Barta's bound for the Heisenberg model on an open chain of 12

For 12 spins 1/2, H = Σ Sᵢ·Sⱼ over 11 bonds: 1–2, 2–3, 3–4, 4–5, 5–6, 6–7, 7–8, 8–9, 9–10, 10–11, 11–12. Bound the lowest energy E with total Sᶻ = 0, and the step from E to the lowest energy with Sᶻ = 1.

Bounds are rounded outwards (lower ones down, upper ones up) unless marked “about”. Errors and the step's range come from the printed bounds.

Rotating the sublattice {1,3,5,7,9,11} by π about z (Marshall) makes every exchange element −1/2, so E ≥ min Hψ/ψ for any ψ > 0 on the 924 configurations with 6 spins down. By Lieb–Mattis the ground state has spin (6 − 6)/2 = 0, so E is its energy. If a counts antiparallel bonds, ψ = 1 has Hψ/ψ = 2.75 − a. As a is at most 11 and averages 11×2×6×6/(12×11) = 6, −8.25 ≤ E ≤ −3.250.

Take ψ = tᵃ with t = 1.42. Exchanging an antiparallel bond's spins adds −½t^(the change in a) to the diagonal energy. The worst configuration at each a:
a | configurations | down spins of the worst | Hψ/ψ
11 | 2 | {1,3,5,7,9,11} | −2.75 − ½(2t⁻¹ + 9t⁻²) ≥ −5.686
10 | 10 | {2,3,5,7,9,11} | −2.25 − ½(t + 1 + t⁻¹ + 7t⁻²) ≥ −5.548
9 | 50 | {1,4,5,7,9,11} | −1.75 − ½(t² + t + 1 + t⁻¹ + 5t⁻²) ≥ −5.561
8 | 100 | {2,3,6,7,9,11} | −1.25 − ½(2t² + t + 1 + t⁻¹ + 3t⁻²) ≥ −5.573
7 | 200 | {1,4,5,8,9,11} | −0.75 − ½(3t² + t + 1 + t⁻¹ + t⁻²) ≥ −5.585
6 | 200 | {2,3,6,7,10,11} | −0.25 − ½(4t² + 2t) ≥ −5.703
5 | 200 | {1,2,5,6,9,10} | 0.25 − ½(5t²) ≥ −4.791
4 | 100 | {3,4,5,6,9,10} | 0.75 − ½(4t²) ≥ −3.283
3 | 50 | {1,2,3,4,7,8} | 1.25 − ½(3t²) ≥ −1.775
2 | 10 | {3…8} | 1.75 − ½(2t²) ≥ −0.267
1 | 2 | {1…6} | 2.25 − ½(t²) ≥ 1.241
So E ≥ −5.703. Raising t worsens the row a = 6, and lowering it a = 11. Numerically, those values of a hold 3.0% and 12% of the true state's weight.

For comparison, H is the sum of the stars of 1 and 2 bonds around {1,3,5,7,9,11}, with the minima −(1 + 2)/4 and −(2 + 2)/4, so E ≥ −0.75 − 5×1 = −5.75.

The eigenvector certifies −5.14210 ≤ E ≤ −5.14209. Barta's and Rayleigh's bounds, each optimized, with parameters counted after symmetry and errors relative to that upper end:
  tᵃ (1 parameter): −5.692 (11%) and −4.882 (5.1%)
  a factor per bond (6 parameters): −5.555 (8.0%) and −4.993 (2.9%)
  + pairs at distance 2 (11 parameters): −5.549 (7.9%) and −5.060 (1.6%)
  + all pairs (30 parameters, 0.2 s): −5.180 (0.74%) and −5.14190 (0.0037%)
Rayleigh's best t is about 1.788, and at its unrounded value Barta's bound is about −8.4.

With 5 spins down, such functions give [−4.895, −4.86082]. So by them alone the singlet–triplet gap lies between −4.895 + 5.1419 = 0.2469 and −4.86082 + 5.18 = 0.31918. That sector's eigenvector certifies [−4.86115, −4.86114], and the two eigenvectors narrow the difference to [0.28094, 0.28096].